Bounds on the addition energy of a ring of 11 sites with bonds to first and second neighbours in the Hubbard model

The 11 sites have one orbital each, and the 22 bonds are 1–2–…–11, 1–3, 1–10, 1–11, 2–4, 2–11, 3–5, 4–6, 5–7, 6–8, 7–9, 8–10 and 9–11. The Hamiltonian is H = −t Σ hᵢⱼ + U Σ nᵢ↑nᵢ↓, where hᵢⱼ = Σσ (c†ᵢσ cⱼσ + h.c.) hops along a bond. Here t = 1 and U = 4, so energies are in units of t.

E(N) is the lowest energy of this finite lattice model with N electrons and any spin. We bound Δ = E(10) + E(8) − 2E(9).

Bounds are rounded outwards (lower ones down, upper ones up). Differences and percentages come from the printed numbers.

The one-electron levels are −4, −2.513 (twice), 0.236 (twice), 0.479 (twice), 1.594 (twice) and 2.204 (twice), so nine free electrons leave an open shell, with three in the two orbitals at 0.236.

energy | N = 8 | N = 9 | N = 10 | second difference
free electrons | −17.580 | −17.344 | −17.108 | 0.000
least interaction energy | 0 | 0 | 0 | 0
best determinant found (upper bounds) | −12.271 | −10.989 | −9.349 | 0.358
Lanczos vector (upper bounds) | −13.509 | −12.194 | −10.752 | 0.127

The Lanczos vectors have spins 0, 1/2 and 0. To prove Δ > 0, lower bounds on E(8) and E(10) must add up to more than 2×(−12.194) = −24.388. For each N we minimize ⟨H⟩ over moments for which ⟨A†B⟩ is a positive semidefinite matrix and ⟨A†(Σnᵢ − N)⟩ = 0, averaging over the 22 permutations of the sites that preserve H, and verify the dual solution in interval arithmetic. For N = 9 every multiplet has a member with total Sᶻ = ½, so that is fixed too. Rung 0 draws A and B from 1, cᵢσ, nᵢ, nᵢ↑nᵢ↓, cᵢ↑cᵢ↓ and the spins Sᵢ, and each later rung adds a family, all together with adjoints, spin-rotated images and i ↔ j.

rung | added | most moments | seconds | E(8) ≥ | E(9) ≥ | E(10) ≥ | Δ ≥ | Δ ≤
0 | – | 53 | 0.1 | −17.581 | −17.344 | −17.108 | −10.301 | 10.427
1 | nᵢ↓cᵢ↑ on the 11 sites | 73 | 0.1 | −15.255 | −14.128 | −12.789 | −3.656 | 3.995
2 | Sᶻᵢcⱼ↑ + S⁻ᵢcⱼ↓ on the 22 bonds | 247 | 0.5 | −14.128 | −13.000 | −11.601 | −1.341 | 1.739
3 | Sᶻᵢcₖ↑ + S⁻ᵢcₖ↓ on the 22 pairs i, k two bonds apart | 575 | 2.1 | −13.900 | −12.782 | −11.304 | −0.816 | 1.303
4 | nᵢcⱼ↑ on the 22 bonds | 970 | 14 | −13.857 | −12.727 | −11.277 | −0.746 | 1.193
5 | c†ᵢσ cⱼσ′ and cᵢσ cⱼσ′ on the 22 bonds | 1189 | 14 | −13.857 | −12.726 | −11.276 | −0.745 | 1.191
6 | c†ⱼ↓cᵢ↑cᵢ↓ on the 22 bonds | 1688 | 28 | −13.835 | −12.700 | −11.226 | −0.673 | 1.139

No rung decides the sign of Δ, which the trial states put at 0.127. The last brackets on the three energies are 0.326, 0.506 and 0.474 wide, which makes that on Δ 1.812 wide, or 1427% of the trial states' |Δ|.

Rung 6 gives these bounds when it is told less about the sector.

rung 6 with | E(8) ≥ | E(9) ≥ | E(10) ≥ | Δ ≥ | Δ ≤
no condition on Sᶻ | −13.835 | −12.713 | −11.226 | −0.673 | 1.165
only ⟨Σnᵢ⟩ = N | −13.835 | −12.713 | −11.226 | −0.673 | 1.165

These are some of the last rung's uncertified moments, with the symmetry-averaged trial states' in brackets.

moment | N = 8 | N = 9 | N = 10
⟨n₁⟩ | 0.727 (0.727) | 0.818 (0.818) | 0.909 (0.909)
Σ⟨nᵢ↑nᵢ↓⟩ | 0.624 (0.659) | 0.759 (0.864) | 0.971 (1.050)

Around other electron numbers, rung 6 gives:

N | E(N) ≥ | E(N) ≤ | Δ ≥ | trial Δ | Δ ≤
5 | −14.048 | −13.974 | – | – | –
6 | −15.680 | −15.655 | 2.503 | 2.740 | 2.790
7 | −14.759 | −14.596 | −0.323 | 0.028 | 0.354
8 | −13.835 | −13.509 | −0.441 | 0.228 | 0.880
9 | −12.700 | −12.194 | −0.673 | 0.127 | 1.139
10 | −11.226 | −10.752 | −0.333 | 0.870 | 1.818
11 | −9.137 | −8.440 | −0.832 | 0.413 | 1.807
12 | −6.486 | −5.715 | −0.997 | 0.310 | 1.852
13 | −3.290 | −2.680 | – | – | –